Free energy of a spin-1/2 Heisenberg cluster of seven sites

Quantum spins a, b, c, d, e, f, g of size 1/2 have H = ΣJ S·S′ = a·b + a·f + b·c + c·d + d·e + e·f − (a·g + c·g + e·g). With ħ and Boltzmann's constant 1, bound F = −T ln Z at T = 1.

Bounds are rounded outwards (lower ones down, upper ones up), and the gaps between them come from the printed numbers.

There are 2⁷ = 128 states. With X = S(S + 1) = 3/4, the means mₙ of Hⁿ over them are m₁ = 0, m₂ = ΣJ²XX′/3 = (6×(3/4)² + 3×(3/4)²)/3 = 27/16 and, with no triangles, m₃ = −ΣJ³XX′/6 = −(6×(3/4)² − 3×(3/4)²)/6 = −9/32. Exact integer traces give the next ones as 1989/256, −945/256, 213327/4096, −410571/8192.

Adding angular momenta, b·(a + c) ≥ −1, f·(a + e) ≥ −1, −g·(a + c + e) ≥ −3/4 and d·(c + e) ≥ −1, so H ≥ −15/4. Likewise b·(a + c) ≤ 1/2, f·(a + e) ≤ 1/2, −g·(a + c + e) ≤ 5/4 and d·(c + e) ≤ 1/2, so H ≤ 11/4.

Z/128 is the mean over the spectrum of φ(x) = exp(−x), whose derivatives alternate in sign. A Gauss, Radau or Lobatto rule replaces the spectrum by a few weighted nodes with the same first K moments. It fixes none, one or both of those two ends as nodes, and the others are the roots of an orthogonal polynomial. By Hermite's remainder it overestimates Z if it has a node at −15/4, and otherwise underestimates it.
K = 2: Radau gives (3/28) φ(−15/4) + (25/28) φ(9/20) ≈ 4.556 + 0.569, so F ≥ −6.487.
   Radau gives (121/148) φ(−27/44) + (27/148) φ(11/4) ≈ 1.5102 + 0.0117, so F ≤ −5.271.
K = 3: Lobatto gives (38/715) φ(−15/4) + 0.8254 φ(−15/92) + (423/3484) φ(11/4) ≈ 2.260 + 0.972 + 0.008, so F ≥ −6.028.
   Gauss, from the roots of 48x² + 8x − 81, gives 0.4680 φ((−1 − 2√61)/12) + 0.5320 φ((−1 + 2√61)/12) ≈ 1.870 + 0.157, so F ≤ −5.558.
K = 4: Radau, from the roots of 752x² − 568x − 957, gives (26/979) φ(−15/4) + 0.599377 φ(−0.81198) + 0.374065 φ(1.5673) ≈ 1.129 + 1.350 + 0.078, so F ≥ −5.791.
   Radau, from the roots of 304x² + 432x − 279, gives 0.2715 φ(−1.903) + 0.6556 φ(0.4822) + (117/1604) φ(11/4) ≈ 1.821 + 0.405 + 0.005, so F ≤ −5.654.
K = 5: Lobatto, from the roots of 6336x² + 3508x − 6711, gives 0.01513 φ(−15/4) + 0.39097 φ(−1.3426) + 0.5362 φ(0.7889) + 0.05768 φ(11/4) ≈ 0.643 + 1.497 + 0.244 + 0.004, so F ≥ −5.723.
   Gauss, from the roots of 1664x³ + 656x² − 7552x − 639, gives 0.16036 φ(−2.297) + 0.6277 φ(−0.08413) + 0.21196 φ(1.987) ≈ 1.595 + 0.683 + 0.029, so F ≤ −5.687.
K = 6: Radau, from the roots of x³ − 0.82629x² − 3.6166x + 1.1692, gives 0.01020 φ(−15/4) + 0.2697 φ(−1.702) + 0.5764 φ(0.3096) + 0.1437 φ(2.219) ≈ 0.434 + 1.479 + 0.423 + 0.016, so F ≥ −5.708.
   Radau, from the roots of x³ + 2.2361x² − 1.9210x − 2.0744, gives 0.086694 φ(−2.6649) + 0.4791 φ(−0.6936) + 0.3875 φ(1.122) + 0.04671 φ(11/4) ≈ 1.245 + 0.959 + 0.126 + 0.003, so F ≤ −5.699.

Twenty traces took <0.01 s. Gaps are relative to −T ln 128 − F, which is 0.850 at the last row's midpoint.
K | F ≥ | F ≤ | gap
6 | −5.7073 | −5.6992 | 0.95%
7 | −5.7036 | −5.7019 | 0.20%
8 | −5.70265 | −5.70239 | 0.031%
9 | −5.702512 | −5.702471 | 0.0048%
10 | −5.7024902 | −5.7024845 | 0.00067%
11 | −5.70248713 | −5.70248640 | 8.6×10⁻⁵%
For the lower bound at K = 6, the bond-by-bond floor −21/4 gives −5.7172, and the floor −3.31 from a certified diagonalization gives −5.7047.

The susceptibility has χT = tr M²e^(−H/T)/Z, with M = ΣSᶻ. The same rules bound that trace, on the spectrum weighted by M², and it is divided by the opposite bound on Z. The mean of M² over all states is ΣX/3 = 7/4, that of M²H is (2/9)ΣJXX′ = 3/8, and higher powers of H give 165/64, 105/64, 11619/1024, 22953/2048. With K = 12:
T | F ≥ | F ≤ | χT ≥ | χT ≤
4 | −19.622 | −19.621 | 1.644 | 1.645
2 | −10.134 | −10.133 | 1.515 | 1.516
1 | −5.703 | −5.702 | 1.223 | 1.224
1/2 | −3.978 | −3.977 | 0.735 | 0.736
1/4 | −3.518 | −3.509 | 0.34 | 0.39